Enclosing the natural occupation numbers of 2-chloropyridine

2-Chloropyridine, C₅H₄ClN, is the planar ring N–C(Cl)–CH–CH–CH–CH, numbered 1 to 6 in that order, with Cl7 on C2. The ring atoms lie on a circle in the yz plane, with z pointing from its centre to N1 and numbers increasing from +z towards +y, and outside bonds are radial. It has N1–C2 = 1.31, C2–C3 = 1.40, C3–C4 = 1.40, C4–C5 = 1.40, C5–C6 = 1.40, C6–N1 = 1.33, C2–Cl7 = 1.75 and C–H = 1.09 Å. Ĥ is the Coulomb Hamiltonian of 8 π electrons (50 more are frozen) in 7 orbitals: π₁² π₂² π₃² π₄² of Hartree–Fock (RHF) in cc-pVDZ, and the 3 virtual π combinations closest to the STO-3G space. Its rounded integrals define a finite-basis problem, not the continuum one. Energies are in mEh, with totals counted from E(RHF) = −705.633 Eh. The Fock levels are π₁ −577 (27% on C2), π₂ −476 (70% on Cl7), π₃ −394 (34% on C4), π₄ −348 (25% on C5), π₅ 198 (36% on C4), π₆ 207 and π₇ 431 (18% each on C4 and C5). Percentages are uncertified weights of orbitals on atoms and, below, of vectors in excitations i → a of the RHF determinant (only the largest are listed).

ψ is the lowest of 490 ¹A′ states (in Cs), and n₁ ≥ … ≥ n₇ are the eigenvalues of its spin-summed one-electron density matrix. Given sharp floors L under its energy and β under the next level, bound them from the energies E and occupations of trial states φ: Ritz vectors in the Hartree–Fock determinant's Krylov spaces. Bounds are rounded outwards. Widths are taken from the printed bounds; other table entries, intermediate steps and diagnostics use unrounded values.

As an exception, sums of occupations come from their rounded bounds. The margin (±) from Weyl's inequality is rounded up.

The second ¹A′ level (45% π₄ → π₅), rounded down, is β = 170. A verified Cholesky factorization of Ĥ − β plus a rank-one term proves that only ψ lies below it (this step needs the whole matrix, and is not timed below). A converged Temple bound gives L ≈ −70.388494. By Eckart, the angle between φ and ψ has sin²θ ≤ (E − L)/(β − L). Half of any orbital's occupation is a probability, sin²α, and no measurement separates two states by more than their angle, so α moves by at most θ. By min–max this holds for each n_k.

Krylov 4 lies 0.43690 above L, so θ ≤ arcsin √(0.43690/240.388) ≈ 0.04265. Its n₅ = 0.0812 has α = 0.2029, so ψ's lies between 2 sin²(0.2029 − θ) and 2 sin²(0.2029 + θ), in [0.050, 0.119]. Its n₄ = 1.9222 has α = 1.3723, so ψ's lies between 2 sin²(1.3723 − θ) and 2 sin²(1.3723 + θ), in [1.885, 1.952]. Weyl's inequality with the trace distance gives only n₅ = 0.0812 ± 0.0853, which does not even prove it positive. The last column divides by the uncertified true n₅ = 0.0823.
φ | dimension | ms to find φ | E − L | θ ≤ | true θ (uncertified) | n₄ of φ | of ψ | n₅ of φ | of ψ | width/n₅
RHF | 1 | <0.1 | 70.4 | 0.572 | 0.31 | 2 | [1.414, 2] | 0 | [0, 0.586] | 7.1
Krylov 2 | 2 | 1 | 10.8 | 0.214 | 0.13 | 1.9532 | [1.742, 2] | 0.0499 | [0, 0.265] | 3.2
Krylov 4 | 4 | 2 | 0.437 | 0.0427 | 0.023 | 1.9222 | [1.885, 1.952] | 0.0812 | [0.050, 0.119] | 0.84
Krylov 6 | 6 | 3 | 0.0192 | 0.00895 | 0.0061 | 1.9193 | [1.912, 1.927] | 0.0825 | [0.075, 0.090] | 0.18
Krylov 8 | 8 | 3 | 0.00260 | 0.00329 | 0.0020 | 1.9193 | [1.9167, 1.9219] | 0.0822 | [0.0796, 0.0849] | 0.064

With Krylov 8's θ ≤ 0.00329:
occupation | φ's natural orbital | in φ | α | in ψ
n₁ | 73% π₂ | 1.9996 | 1.5574 | [1.99944, 1.99980]
n₂ | 77% π₁ | 1.9644 | 1.4370 | [1.9626, 1.9662]
n₃ | 70% π₃ | 1.9211 | 1.3709 | [1.9185, 1.9237]
n₄ | 69% π₄ | 1.9193 | 1.3686 | [1.9167, 1.9219]
n₅ | 86% π₅ | 0.0822 | 0.2042 | [0.0796, 0.0849]
n₆ | 86% π₆ | 0.0797 | 0.2010 | [0.0771, 0.0823]
n₇ | 100% π₇ | 0.0336 | 0.1300 | [0.0319, 0.0354]

The weak occupations, from n₅ on, add up to [0.188, 0.203], while 8 less the others gives [0.188, 0.203]. Between 0.02 and 1.98, a common rule for choosing active orbitals, lie n₂ to n₇, and provably no others. Lowering L by 0.1 would widen n₅ to [0.066, 0.100], by 1 to [0.038, 0.141] and by 10 to [0, 0.312].